Bounding an observable with 2-RDM conditions: 8 electrons in 6 orbitals of the singlet O[C]CF with its O–C2 bond stretched to 2.40 Å

The singlet C₂H₃FO (SMILES O[C]CF, with its heavy atoms numbered from the left), with its O–C2 bond stretched from 1.27 to 2.40 Å. We keep 8 electrons in 6 atom-centred combinations of RHF/cc-pVDZ orbitals, and freeze the other 24. They are 1 = sp(O), 2 = sp(C2), 3 = p(O→C2), 4 = p(C2→O), 5 = p(O), 6 = p(C2).

H = Σ h_pq E_pq + ½ Σ (pq|rs)(E_pq E_rs − δ_qr E_ps), where E_pq = a_p†a_q + b_p†b_q, and a and b annihilate up and down electrons. Our bounds are for this finite model, defined by these rounded integrals, with h_pq = h_qp, (pq|rs) = (qp|rs) = (rs|pq) and all others zero. Repulsion integrals under 2 were replaced by their mean field. All energies are in millihartree.
h11 = −4552, h22 = −2747, h33 = −4023, h44 = −2622, h55 = −3999, h66 = −2428, h12 = −5, h13 = −211, h14 = −49, h16 = −1, h23 = 5, h24 = −236, h25 = −1, h34 = −1, h36 = −1, h46 = 2, h56 = 12
(11|11) = 879, (11|22) = 221, (11|33) = 701, (11|44) = 245, (11|55) = 728, (11|66) = 212, (22|22) = 661, (22|33) = 236, (22|44) = 554, (22|55) = 212, (22|66) = 564, (33|33) = 753, (33|44) = 276, (33|55) = 677, (33|66) = 233, (44|44) = 612, (44|55) = 241, (44|66) = 542, (55|55) = 764, (55|66) = 209, (66|66) = 605
(13|13) = 106, (14|14) = 2, (15|15) = 118, (24|24) = 88, (26|26) = 97, (34|34) = 7, (35|35) = 41, (46|46) = 32
(11|12) = −2, (11|13) = −13, (11|14) = 2, (11|23) = −8, (11|24) = 36, (11|34) = −19, (11|56) = −5, (22|12) = −5, (22|13) = 25, (22|14) = −7, (22|24) = −8, (22|34) = −18, (22|56) = −4, (33|12) = −2, (33|13) = 46, (33|14) = 3, (33|23) = −9, (33|24) = 40, (33|34) = −11, (33|56) = −3, (44|12) = −4, (44|13) = 32, (44|14) = −9, (44|23) = 3, (44|24) = 31, (44|34) = −12, (44|56) = −3, (55|12) = −2, (55|13) = 13, (55|14) = 4, (55|23) = −8, (55|24) = 34, (55|34) = −14, (55|56) = −5, (66|12) = −5, (66|13) = 23, (66|14) = −9, (66|23) = 2, (66|24) = 8, (66|34) = −15, (66|56) = −5
(12|13) = −2, (13|14) = −7, (13|24) = 8, (13|34) = 6, (15|26) = 5, (15|35) = 18, (15|45) = 3, (15|46) = 3, (16|26) = −2, (23|24) = −6, (24|34) = 6, (24|56) = 2, (26|35) = 3, (26|45) = 2, (26|46) = 11, (35|46) = 2, (36|46) = −2

We want two-sided bounds on A = E63, the bond order between p(O→C2) and p(C2), in the lowest singlet. Which conditions matter for it? The variational 2-RDM (two-electron reduced density matrix) lower bound, or bootstrap, is a semidefinite program. Its unknowns are the one- and two-body moments (expectation values), and it minimizes ⟨H⟩ under conditions that the true state meets. The moments that it finds, the minimizer, need not be those of any state. They can be taken real, and averaged over spin rotations. We start with the sum rules ⟨N⟩ = 8, ⟨E_pq N⟩ = 8⟨E_pq⟩ and ⟨S²⟩ = 0, and with ⟨O†O⟩ ≥ 0 for every O that removes two electrons (the P condition), adds two (Q) or moves one (G). To bound A, we minimize ⟨A⟩ or ⟨−A⟩ instead, with the ceiling ⟨H⟩ ≤ −17307.41, which is just above the energy of the trial state. At each step we try further conditions, going on to larger ones, up to a limit, if none gains much. We shortlist them by their results, and from that list keep the cheapest that narrows the range at least three quarters as much as the best. Tables also give the gain in the energy bound.

For orbital 1, say, α1 = a1†a1, β1 = b1†b1, α1′ = 1 − α1, n1 = E11, m1 = 2 − n1, q1 = n1 − 1, S1 is its spin, and z1 and s1 project on zero and single occupation. A configuration lists the number of electrons in each orbital. We compare with a trial state, here the lowest singlet eigenvector, at −17307.420. Its main configurations, with their weights rounded down, are 221120 71.1%, 222020 19.4%, 222011 2.8%, 220220 2.2%, 201122 1.9%, 202022 0.53%. Numbers are computed in floating point unless they are called proved. Proved bounds are rounded outwards. Unproved energies and gains can be off by 1 in their last digit, as we round them so that they add up. Working uses the printed numbers, an expectation value given without working uses the unrounded moments, and a 0 may be a small number rounded.

The trial state has ⟨A⟩ = −0.0091. Adding λA to H, made Hermitian, would change its energy by λ⟨A⟩ − ½χλ² to second order, with χ = 3.66 per hartree. So actual states with a small extra energy g can shift ⟨A⟩ by about √(2χg). P, Q and G bound the energy by −17309.946, which is g = 2.536 below the ceiling, and that suggests a range of ±0.1362. Diagonalizing H + λA for all λ shows that actual singlet states within that g shift it by −0.1354 and +0.1364 at most.

Step 1. The range is −0.1473 to 0.1305, a width of 0.2778. We always look at the end that is further from the trial state's value. Here that is the upper end, the minimizer of ⟨−A⟩. We show a few of the moments, rounded, in units of 10⁻⁴. We mostly pick ones that differ a lot from the trial state's, or that A or a test below depends on.
moment | meaning | trial state | minimizer
n6 | electrons in p(C2) | 857 | 1325
m2n6 | holes in sp(C2) times electrons in p(C2) | 1055 | 1373
S3·S6 | spin correlation of p(O→C2) and p(C2) | −4 | −183
E63 | an electron from p(O→C2) to p(C2) | −91 | 1305
E64 | an electron from p(C2→O) to p(C2) | −129 | 1195
E42² | a pair from sp(C2) to p(C2→O) | −560 | −924
E32E43 | electrons from sp(C2) to p(O→C2) and from p(O→C2) to p(C2→O) | −924 | −484
Against the trial state, the minimizer changes the terms of H that move no electrons by +4.89. Among the others, it saves most on moving a pair from sp(C2) to p(C2→O) (−3.20), then an electron from sp(C2) to p(C2→O) (−1.30).

In the first two steps we search separately for broken equations ⟨[H, E_pq]⟩ = 0, and may reserve a numbered test for one of them, even if other kinds of test promise more. To find the other numbered tests, we scan thousands of simple inequalities at the minimizer, and pick a few that it breaks, favouring short ones with a large estimated gain.

(1) An eigenstate's energy doesn't change to first order when p(C2) is rotated into p(C2→O), so ⟨[H, E46]⟩ = 0. We write out the commutator's largest terms, with the moments as plain numbers, and add the others last.
⟨[H, E46]⟩ = ⟨−109 E63 − 28 E64 − 2 − 62 E61 − 55 E62 + 7 E34E63 − 8 E63q4 + …⟩ = −109(0.1305) − 28(0.1195) − 2 − 62(−0.0273) − 55(−0.0263) + 7(0.136) − 8(−0.0967) + 1.37 ≈ −13.34, which is impossible.

Erdahl's T2 condition is ⟨O†O + OO†⟩ ≥ 0 for any sum O of products of a creator followed by two annihilators. The three-body terms cancel.
(2) This tests the amplitude for moving an electron from sp(C2) to p(C2→O) with the T2 operators u = b2†a2a3, v = b2†a3a4 and w = b4†a2a4, writing (u,v) for ⟨u†v + vu†⟩.
(u,u) = ⟨α2β2′α3 + α2′β2α3′⟩ = ⟨½ m2 − z2 + ⅔ S2·S3⟩ = ½(776) − 358 + ⅔(−46) ≈ −0.7, which is already impossible
(v,v) = ⟨β2′α3α4 + β2α3′α4′⟩ = ⟨¼ − ¼ q3 − ¼ q4 + ¼ m2q3 + ¼ m2q4 + ¼ q3q4 + ⅓ S2·S3 + ⅓ S2·S4 + ⅓ S3·S4⟩ = 2500 − ¼(2241) − ¼(−2322) + ¼(135) + ¼(45) + ¼(−2606) + ⅓(−46) + ⅓(13) + ⅓(−5239) ≈ 156
(w,w) = ⟨α2α4β4′ + α2′α4′β4⟩ = ⟨½ s4 + ⅔ S2·S4⟩ = ½(7074) + ⅔(13) ≈ 3546
(u,v) = ⟨a4†a2 − a4†a2β2′ − a4†a2α3⟩ = ⟨⅓ E42 − ½ E42m2 − ⅙ E42q3 + ⅙ E32E43⟩ = ⅓(386) − ½(−24) − ⅙(−45) + ⅙(−484) = 67.5
(u,w) = ⟨−a3†b4†b2a4⟩ = ⟨−⅙ E32 − ⅙ E32q4 − ⅓ E42E34⟩ = −⅙(128) − ⅙(−82) − ⅓(−288) ≈ 88
(v,w) = ⟨−a3†b4†b2a2⟩ = ⟨−½ E32E42⟩ = −½(1029) = −514.5
For O = 8u − 5v − w, (O,O) = 64(−0.7) + 25(156) + 3546 − 80(67.5) − 16(88) + 10(−514.5) ≈ −4552, which is impossible. The trial state gives 581.

T1 is like T2, but for products of three annihilators.
(3) This tests the amplitude for moving an electron from sp(C2) to p(C2→O) with the T1 operators u = b2a4a6, v = a2b2a6 and w = b2a3a6.
(u,u) = ⟨β2α4α6 + β2′α4′α6′⟩ = ⟨¼ m2 + ¼ n6 − ¼ m2q4 − ¼ m2n6 + ¼ q4n6 − ⅓ S2·S4 − ⅓ S2·S6 + ⅓ S4·S6⟩ = ¼(776) + ¼(1325) − ¼(45) − ¼(1373) + ¼(−600) − ⅓(13) − ⅓(8) + ⅓(−45) = −1.25, which is already impossible
(v,v) = ⟨α2β2α6 + α2′β2′α6′⟩ = ⟨½ n6 + z2 − ½ m2n6⟩ = ½(1325) + 358 − ½(1373) = 334
(w,w) = ⟨β2α3α6 + β2′α3′α6′⟩ = ⟨¼ m2 + ¼ n6 − ¼ m2q3 − ¼ m2n6 + ¼ q3n6 − ⅓ S2·S3 − ⅓ S2·S6 + ⅓ S3·S6⟩ = ¼(776) + ¼(1325) − ¼(135) − ¼(1373) + ¼(451) − ⅓(−46) − ⅓(8) + ⅓(−183) ≈ 213
(u,v) = ⟨a4†a2β2′ − a4†a2α6⟩ = ⟨½ E42m2 − ⅙ E42n6 + ⅙ E62E46⟩ = ½(−24) − ⅙(217) + ⅙(−224) = −85.5
(u,w) = ⟨−a4†a3β2′ + a4†a3α6⟩ = ⟨−⅓ E43m2 + ⅙ E43n6 + ⅙ E42E23 − ⅙ E63E46⟩ = −⅓(112) + ⅙(377) + ⅙(108) − ⅙(−127) ≈ 65
(v,w) = ⟨a3†a2β2′ − a3†a2α6⟩ = ⟨½ E32m2 − ⅙ E32n6 + ⅙ E62E36⟩ = ½(85) − ⅙(79) + ⅙(51) ≈ 38
For O = 3u + v − w, (O,O) = 9(−1.25) + 334 + 213 + 6(−85.5) − 6(65) − 2(38) ≈ −443, which is impossible. The trial state gives 136.

Braces limit O to some orbitals. Three sets in braces give the orbitals for each of O's three factors. Doublet or quartet limits O to that spin. We can ask that a few orbitals have a positive reduced density matrix, with only the electron numbers and spins that the other orbitals can complete. Its higher moments are new unknowns, shared with any other condition on those orbitals. The Brillouin conditions are ⟨[H, E_pq]⟩ = 0, which holds in any eigenstate.
A condition's cost is its number of Lagrange multipliers: one for an equation or inequality, and r(r + 1)/2 for each spin block with r rows, which makes 2034 for P, Q and G.
To search for good orbitals for a type of condition, we estimate the gains of many choices for the end that we look at, solve with up to three of the most promising, and list the best for that end. Other candidates may just take the orbitals of a numbered test. In all we solve with 14 conditions, and list 9.
condition | cost | energy gain | least ⟨A⟩ | greatest ⟨A⟩ | width
(1) alone | 1 | 0.000 | −0.0830 | 0.0663 | 0.1493
(3) with any coefficients | 6 | 0.468 | −0.1369 | 0.1191 | 0.2560
Brillouin conditions | 15 | 0.000 | −0.0403 | 0.0238 | 0.0641
T1 on {2}{6}{2,3,4} | 18 | 0.520 | −0.1359 | 0.1181 | 0.2540
quartet T1 on {1,2,3,4,5} | 55 | 0.000 | −0.1473 | 0.1305 | 0.2778
density matrix of {2,3,4} | 91 | 1.129 | −0.1157 | 0.0981 | 0.2138
T2 on {2,4}†{2,4}{3,4} | 126 | 0.960 | −0.1262 | 0.1083 | 0.2345
T2 on {2,3}†{2,4}{3,6} | 172 | 1.053 | −0.1255 | 0.1065 | 0.2320
T1 on {2,3,4,6} | 220 | 1.256 | −0.1057 | 0.0882 | 0.1939
The Brillouin conditions close 0% of the energy gap, but 77% of the range. We keep the Brillouin conditions.

Step 2. We look at the upper end, the minimizer of ⟨−A⟩.
moment | meaning | trial state | minimizer
n6 | electrons in p(C2) | 857 | 1235
z2 | sp(C2) empty | 294 | 409
m2n6 | holes in sp(C2) times electrons in p(C2) | 1055 | 1584
E63 | an electron from p(O→C2) to p(C2) | −91 | 238
E42² | a pair from sp(C2) to p(C2→O) | −560 | −1037

(4) This tests the amplitude for moving two electrons from sp(C2) to p(O→C2) and p(C2→O) with the T2 operators u = b3†a2a6, v = b2†a4a5 and w = b2†a4a6.
(u,u) = ⟨α2β3′α6 + α2′β3α6′⟩ = ⟨¼ m2 + ¼ n6 + ¼ m2q3 − ¼ m2n6 − ¼ q3n6 + ⅓ S2·S3 + ⅓ S2·S6 + ⅓ S3·S6⟩ = 13
(v,v) = ⟨β2′α4α5 + β2α4′α5′⟩ = ⟨¼ m2 + ¼ m5 + ¼ m2q4 − ¼ m2m5 − ¼ q4m5 + ⅓ S2·S4 + ⅓ S2·S5 + ⅓ S4·S5⟩ = 410
(w,w) = ⟨β2′α4α6 + β2α4′α6′⟩ = ⟨½ − ¼ m2 − ½ q4 − ¼ n6 + ¼ m2q4 + ¼ m2n6 + ¼ q4n6 + ⅓ S2·S4 + ⅓ S2·S6 + ⅓ S4·S6⟩ = 5852
(u,v) = 0
(u,w) = ⟨−a4†b3†b2a2⟩ = ⟨−½ E32E42⟩ = −578
(v,w) = ⟨−a6†a5 + a6†a5β2′ + a6†a5α4⟩ = ⟨−⅓ E65 + ⅓ E65m2 + ⅙ E65q4 − ⅙ E62E25 − ⅙ E45E64⟩ = −784
For O = 8u + 2v + w, (O,O) = 64(13) + 4(410) + 5852 + 32(0) + 16(−578) + 4(−784) = −4060, which is impossible. The trial state gives 1733.

(5) The spin of sp(C2) can't pair fully with p(O→C2) and p(O) at once. They have spin j ≤ 1, and its product with a spin ½ is at least −(j + 1)/2. So S2·(S3 + S5) ≥ −s2.
⟨s2 + S2·S3 + S2·S5⟩ = 52 + (−43) + (−27) = −18, which is impossible. The trial state gives 18.8.

We solve with 13 conditions, and list 7.
condition | cost | energy gain | least ⟨A⟩ | greatest ⟨A⟩ | width
(4) alone | 1 | 0.287 | −0.0368 | 0.0200 | 0.0568
T2 on {2,4} | 39 | 0.013 | −0.0403 | 0.0238 | 0.0641
(5) for every choice of orbitals | 60 | 0.043 | −0.0402 | 0.0236 | 0.0638
density matrix of {2,3,5} | 91 | 0.078 | −0.0399 | 0.0233 | 0.0632
density matrix of {2,4,6} | 91 | 1.367 | −0.0259 | 0.0086 | 0.0345
T2 on {2,3}†{2,4}{5,6} | 172 | 0.566 | −0.0350 | 0.0183 | 0.0533
quartet T2 on {2,3,4,6} | 300 | 1.355 | −0.0252 | 0.0079 | 0.0331
We keep the density matrix of {2,4,6}.

Step 3. We look at the upper end, the minimizer of ⟨−A⟩.
moment | meaning | trial state | minimizer
n6 | electrons in p(C2) | 857 | 1042
S5·S6 | spin correlation of p(O) and p(C2) | −250 | −330
E63 | an electron from p(O→C2) to p(C2) | −91 | 86
E42² | a pair from sp(C2) to p(C2→O) | −560 | −661
E62² | a pair from sp(C2) to p(C2) | −3110 | −3174

The stability condition is ⟨[O†, [H, O]]⟩ ≥ 0 for every combination O of the E_pq, which keeps N and S and so can't lower the energy.
We solve with 10 conditions, and list 5.
condition | cost | energy gain | least ⟨A⟩ | greatest ⟨A⟩ | width
density matrix of {2,3,4} | 91 | 0.679 | −0.0221 | 0.0045 | 0.0266
quartet T1 | 210 | 0.000 | −0.0259 | 0.0086 | 0.0345
T1 on {2,3,4,6} | 220 | 0.320 | −0.0215 | 0.0038 | 0.0253
T1 on {2,6}{3,4,6}{2,3,5,6} | 423 | 0.452 | −0.0206 | 0.0033 | 0.0239
stability condition | 666 | 0.000 | −0.0259 | 0.0086 | 0.0345
We keep T1 on {2,3,4,6}.

Step 4. We look at the upper end, the minimizer of ⟨−A⟩.
moment | meaning | trial state | minimizer
n6 | electrons in p(C2) | 857 | 978
S5·S6 | spin correlation of p(O) and p(C2) | −250 | −304
E63 | an electron from p(O→C2) to p(C2) | −91 | 38
E65 | an electron from p(O) to p(C2) | 1842 | 1973
E42² | a pair from sp(C2) to p(C2→O) | −560 | −627

T2′ extends T2 by letting each of its two squares add its own single annihilators, on any of the same orbitals, to O.
We solve with 19 conditions, and list 8.
condition | cost | energy gain | least ⟨A⟩ | greatest ⟨A⟩ | width
T2 on {1,2} | 39 | 0.000 | −0.0215 | 0.0038 | 0.0253
density matrix of {2,3,4} | 91 | 0.404 | −0.0195 | 0.0017 | 0.0212
T2 on {2,3}†{2,3}{2,4} | 126 | 0.295 | −0.0207 | 0.0030 | 0.0237
density matrix of {2,3,4,6} | 507 | 0.720 | −0.0135 | −0.0045 | 0.0090
T1 on {2,3,4,5,6} | 875 | 0.286 | −0.0183 | 0.0005 | 0.0188
T2′ on {2,3}†{2,3,4,6}{2,3,4,6} | 898 | 0.307 | −0.0197 | 0.0018 | 0.0215
T1 on {2,3,6}{3,4,5,6}{1,2,3,4,6} | 1730 | 0.415 | −0.0172 | −0.0007 | 0.0165
T2 on {2,3,6}†{2,3,6}{2,4,5,6} | 2208 | 0.396 | −0.0186 | 0.0006 | 0.0192
We keep the density matrix of {2,3,4,6}.

For comparison, we add whole conditions to P, Q and G in place of ours.
condition | cost | energy gap | width | width with the Brillouin conditions too
all of T1 | 2695 | 0.622 | 0.1358 | 0.0200
all of T2′ | 30201 | 0.010 | 0.0244 | 0.0030

For the conditions that we kept, the Lagrange multipliers write A and −A as constants plus terms with nonnegative expectation values (sum-of-squares certificates, too long to print). Rounding them and the trial state, checking in exact arithmetic and rounding the result outwards proves −0.0135 ≤ ⟨A⟩ ≤ −0.0045.